A particle in a wavy disc with the harmonics 3 and 6

A hard wall follows (ρ cos t, ρ sin t), with ρ = 1 + 0.05 cos 3t − 0.05 cos 6t. Bound the lowest eigenvalue λ of the continuum −∇² inside.

Bounds, including those on the sums u and v, are rounded outwards (lower ones down, upper ones up). Percentages come from the printed bounds.

The area is 1.0025π, so Faber–Krahn gives λ ≥ 5.768. In polar coordinates, these two sums solve −∇²ψ = k²ψ exactly, for k = 2.41 and 2.45:

u = J₀(2.41r) + 0.37 J₃(2.41r) cos 3θ − 20 J₆(2.41r) cos 6θ + 1200 J₉(2.41r) cos 9θ − 490000 J₁₂(2.41r) cos 12θ
v = J₀(2.45r) + 0.4 J₃(2.45r) cos 3θ − 18 J₆(2.45r) cos 6θ + 1000 J₉(2.45r) cos 9θ − 410000 J₁₂(2.45r) cos 12θ

Along the part of the wall that symmetry doesn't repeat, with each term rounded to four decimals and left out if that gives zero:

t | r | u on the wall | v on the wall
0° | 1.000 | −0.0027 + 0.0740 − 0.0689 + 0.0153 − 0.0086 = 0.0091 | −0.0232 + 0.0829 − 0.0680 + 0.0147 − 0.0087 = −0.0023
10° | 1.018 | −0.0253 + 0.0667 − 0.0381 + 0.0053 = 0.0086 | −0.0458 + 0.0747 − 0.0376 + 0.0054 = −0.0033
20° | 1.050 | −0.0634 + 0.0411 + 0.0452 − 0.0234 + 0.0076 = 0.0071 | −0.0838 + 0.0460 + 0.0445 − 0.0225 + 0.0077 = −0.0081
30° | 1.050 | −0.0634 + 0.0904 − 0.0152 = 0.0118 | −0.0838 + 0.0891 − 0.0154 = −0.0101
40° | 1.000 | −0.0027 − 0.0370 + 0.0345 + 0.0153 + 0.0043 = 0.0144 | −0.0232 − 0.0415 + 0.0340 + 0.0147 + 0.0044 = −0.0116
50° | 0.932 | 0.0853 − 0.0546 − 0.0232 + 0.0019 = 0.0094 | 0.0649 − 0.0613 − 0.0229 + 0.0019 = −0.0174
60° | 0.900 | 0.1277 − 0.0581 − 0.0381 − 0.0061 − 0.0025 = 0.0229 | 0.1076 − 0.0653 − 0.0377 − 0.0059 − 0.0025 = −0.0038

A fine grid with a bound on the second derivative proves u ≥ 0.0058 and v ≤ −0.0022 on the whole wall. As v(0) = 1, a nodal domain of v lies inside, so λ ≤ 2.45² = 6.0025. If u were negative somewhere inside, that nodal domain would have the level 2.41², and so by Faber–Krahn an area of at least 0.9957π. For r ≤ 0.1, |Jₘ(x)| ≤ (x/2)ᵐ/m! gives u ≥ J₀(0.241) − 0.001 > 0. The remaining area 0.9925π is too small. So u is positive, and by Barta λ ≥ 2.41² = 5.8081. Linear programs for the coefficients, which must leave a margin for the gaps in the grid, give:

highest order | lower | upper | gap/upper | time
0 | 5.18 | 7.14 | 27% | 0.1 s
3 | 5.24 | 6.51 | 20% | 0.3 s
6 | 5.77 | 6.06 | 4.8% | 0.3 s
12 | 5.874 | 5.960 | 1.4% | 0.4 s
21 | 5.905 | 5.929 | 0.40% | 0.6 s
33 | 5.9145 | 5.9195 | 0.084% | 0.9 s

The best lower bound, 5.9145, beats Faber–Krahn by 2.5%.